Contact forces on a line: energy bounds for AAB, ABB and AABB with masses 2 : 3

Particles on a continuous line, at zero total momentum, have H = Σpᵢ²/2mᵢ − Σgᵢⱼ δ(xᵢ − xⱼ), with ħ = 1, masses m_A = 2 and m_B = 3, and couplings g_AA = 1, g_AB = 1 and g_BB = 2. Like particles are bosons. Bound the bottom E of the spectrum of AAB, ABB and AABB, and test its stability.

Bounds given as decimals are rounded outwards (lower ones down, upper ones up), and decimal values of ε down. Percentages come from the printed numbers.

Pairs. If the kinetic energy is shared out as Σaᵢⱼpᵢⱼ², with pᵢⱼ conjugate to xᵢ − xⱼ, each attractive pair contributes at least −g²/4a. With μ the reduced mass, the naive a = 1/[2μ(N − 1)], for N particles, drops the pairs' overall motion, and Hall and Post's a = (mᵢ + mⱼ)/(2μΣm) does not. Their optimized version also mixes spectators' momenta into each pᵢⱼ (particles are numbered alphabetically). Percentages are gaps to the best upper bound, relative to its size.
For AAB, the attractive pairs AA and AB get a = (1/4, 5/24) and E ≥ −1 + 2 × (−6/5) = −17/5 (50%), or a = (2/7, 25/84) and E ≥ −7/8 + 2 × (−21/25) ≥ −2.555 (13%). With p₁₂ = (p₁ − p₂)/2 and p₁₃ = (p₁ − p₃)/2 − (1/14)p₂, the shares can be a = (0.3133, 0.2858), rounded down, and E ≥ −2.548 (12%).
For ABB, the attractive pairs AB and BB get a = (5/24, 1/6) and E ≥ 2 × (−6/5) − 6 = −42/5 (63%), or a = (25/96, 1/4) and E ≥ 2 × (−24/25) − 4 = −148/25 (15%). With p₁₂ = (p₁ − p₂)/2 − (1/4)p₃ and p₂₃ = (p₂ − p₃)/2, the shares can be a = (0.21768, 0.30612), rounded down, and E ≥ −5.564 (8.3%).
For AABB, the attractive pairs AA, AB and BB get a = (1/6, 5/36, 1/9) and E ≥ −3/2 + 4 × (−9/5) − 9 = −177/10 (98%), or a = (1/5, 5/24, 1/5) and E ≥ −5/4 + 4 × (−6/5) − 5 = −221/20 (24%). With p₁₂ = (p₁ − p₂)/2, p₁₃ = (p₁ − p₃)/2 − (1/7)p₂ − (3/14)p₄ and p₃₄ = (p₃ − p₄)/2, the shares can be a = (0.20000, 0.18148, 0.27407), rounded down, and E ≥ −10.409 (16%).

Orderings. Cut space into the orderings of the particles, and split each contact's g into shares y and y′ for the two orderings that meet there. In one ordering, give the particles numbers u that step up by y from left to right. Completing the squares |∂ᵢΨ + 2mᵢuᵢΨ|², with Σmu shifted to 0, absorbs those shares and leaves the energy ε = −2[Σmu² − (Σmu)²/Σm], so E ≥ min ε. One choice is y = g/2. Another is Barta's, 2mᵢuᵢ = −∂ᵢ ln ψ for ψ = exp(−Σκᵢⱼ|xᵢ − xⱼ|) with κ = μg, and then ε is ψ's local energy. Mirror images are counted together.
For AAB, κ = 1 (AA) and 6/5 (AB).
ordering | ε for y = g/2 | 2mu from ψ | its ε
AAB | −17/7 | −11/5, −1/5, 12/5 | −109/50
ABA | −2 | −11/5, 0, 11/5 | −121/50
Halving is limited by AAB, where u = (0, 1/2, 1) and E ≥ −2[7/2 − 4²/7] = −17/7 (7.2%). Barta's choice is limited by ABA, and gives E ≥ −121/50 (6.8%).
For ABB, κ = 6/5 (AB) and 3 (BB).
ordering | ε for y = g/2 | 2mu from ψ | its ε
ABB | −6 | −12/5, −9/5, 21/5 | −123/25
BAB | −3 | −21/5, 0, 21/5 | −147/25
Halving is limited by ABB, where u = (0, 1/2, 3/2) and E ≥ −2[15/2 − 6²/8] = −6 (17%). Barta's choice is limited by BAB, and gives E ≥ −147/25 (14%).
For AABB, κ = 1 (AA), 6/5 (AB) and 3 (BB).
ordering | ε for y = g/2 | 2mu from ψ | its ε
AABB | −11 | −17/5, −7/5, −3/5, 27/5 | −83/10
ABAB | −31/5 | −17/5, −3, 1, 27/5 | −19/2
ABBA | −11 | −17/5, −3, 3, 17/5 | −439/50
BAAB | −29/4 | −27/5, −1, 1, 27/5 | −511/50
Halving is limited by AABB, where u = (0, 1/2, 1, 2) and E ≥ −2[31/2 − 10²/10] = −11 (23%). Barta's choice is limited by BAAB, and gives E ≥ −511/50 (14%).

Best shares. Maximizing min ε, with y + y′ ≥ g at each contact, is a convex problem, whose solution is rounded here. The last column compares its multipliers with the orderings' probabilities in the best one-term trial state shown below, each rounded so that they add up to 1. For AAB:
ordering | y | ε | probability
AAB | 0.5, 0.468 | −2.268 | 0.634 / 0.647
ABA | 0.532, 0.532 | −2.265 | 0.366 / 0.353
So E ≥ −2.268, and with six decimals in y, E ≥ −2.26630 (0.036%, 0.04 s).
For ABB:
ordering | y | ε | probability
ABB | 0.345, 1 | −5.143 | 0.756 / 0.771
BAB | 0.655, 0.655 | −5.149 | 0.244 / 0.229
So E ≥ −5.149, and with six decimals in y, E ≥ −5.1437 (0.099%, 0.01 s).
For AABB:
ordering | y | ε | probability
AABB | 0.5, 0.316, 1 | −8.955 | 0.364 / 0.375
ABAB | 0.411, 0.684, 0.637 | −8.952 | 0.303 / 0.298
ABBA | 0.363, 1, 0.363 | −8.959 | 0.229 / 0.230
BAAB | 0.589, 0.5, 0.589 | −8.948 | 0.104 / 0.097
So E ≥ −8.959, and with six decimals in y, E ≥ −8.9536 (0.080%, 0.02 s).

Upper bounds. The state exp(−Σ c × gap between neighbours) is continuous if each rate c depends only on the two groups that the gap separates, and an ordering then has weight Π1/c, as does its mirror image.
For AAB, ψ has c = 11/5 (A|AB) and 12/5 (B|AA), and the weighted mean of its ε gives E ≤ −77/34. A sum of six such terms gives −2.26549 (0.1 s).
For ABB, ψ has c = 12/5 (A|BB) and 21/5 (B|AB), and the weighted mean of its ε gives E ≤ −77/15. Rates (2.5, 4.2) give −5.1369, and a sum of six such terms gives −5.1386 (0.1 s).
For AABB, ψ has c = 17/5 (A|ABB), 27/5 (B|AAB), 24/5 (AA|BB) and 32/5 (AB|AB), and the weighted mean of its ε gives E ≤ −8.934. Rates (3.5, 5.4, 5, 6.3) give −8.9408, and a sum of six such terms gives −8.9464 (1.1 s).

Result. The same method bounds the fragments, whose energies are the break-up thresholds. For AAB, −2.26630 ≤ E ≤ −2.26549. The thresholds obey E(AB) ≥ −3/5 and E(AA) ≥ −1/2, so AAB is stable by at least 1.6. For ABB, −5.1437 ≤ E ≤ −5.1386. The thresholds obey E(BB) ≥ −3 and E(AB) ≥ −3/5, so ABB is stable by at least 2.1. For AABB, −8.9536 ≤ E ≤ −8.9464. The thresholds obey E(ABB) ≥ −5.1437, E(BB) + E(AA) ≥ −3.5000, E(AAB) ≥ −2.2663 and E(AB) + E(AB) ≥ −1.2000, so AABB is stable by at least 3.8.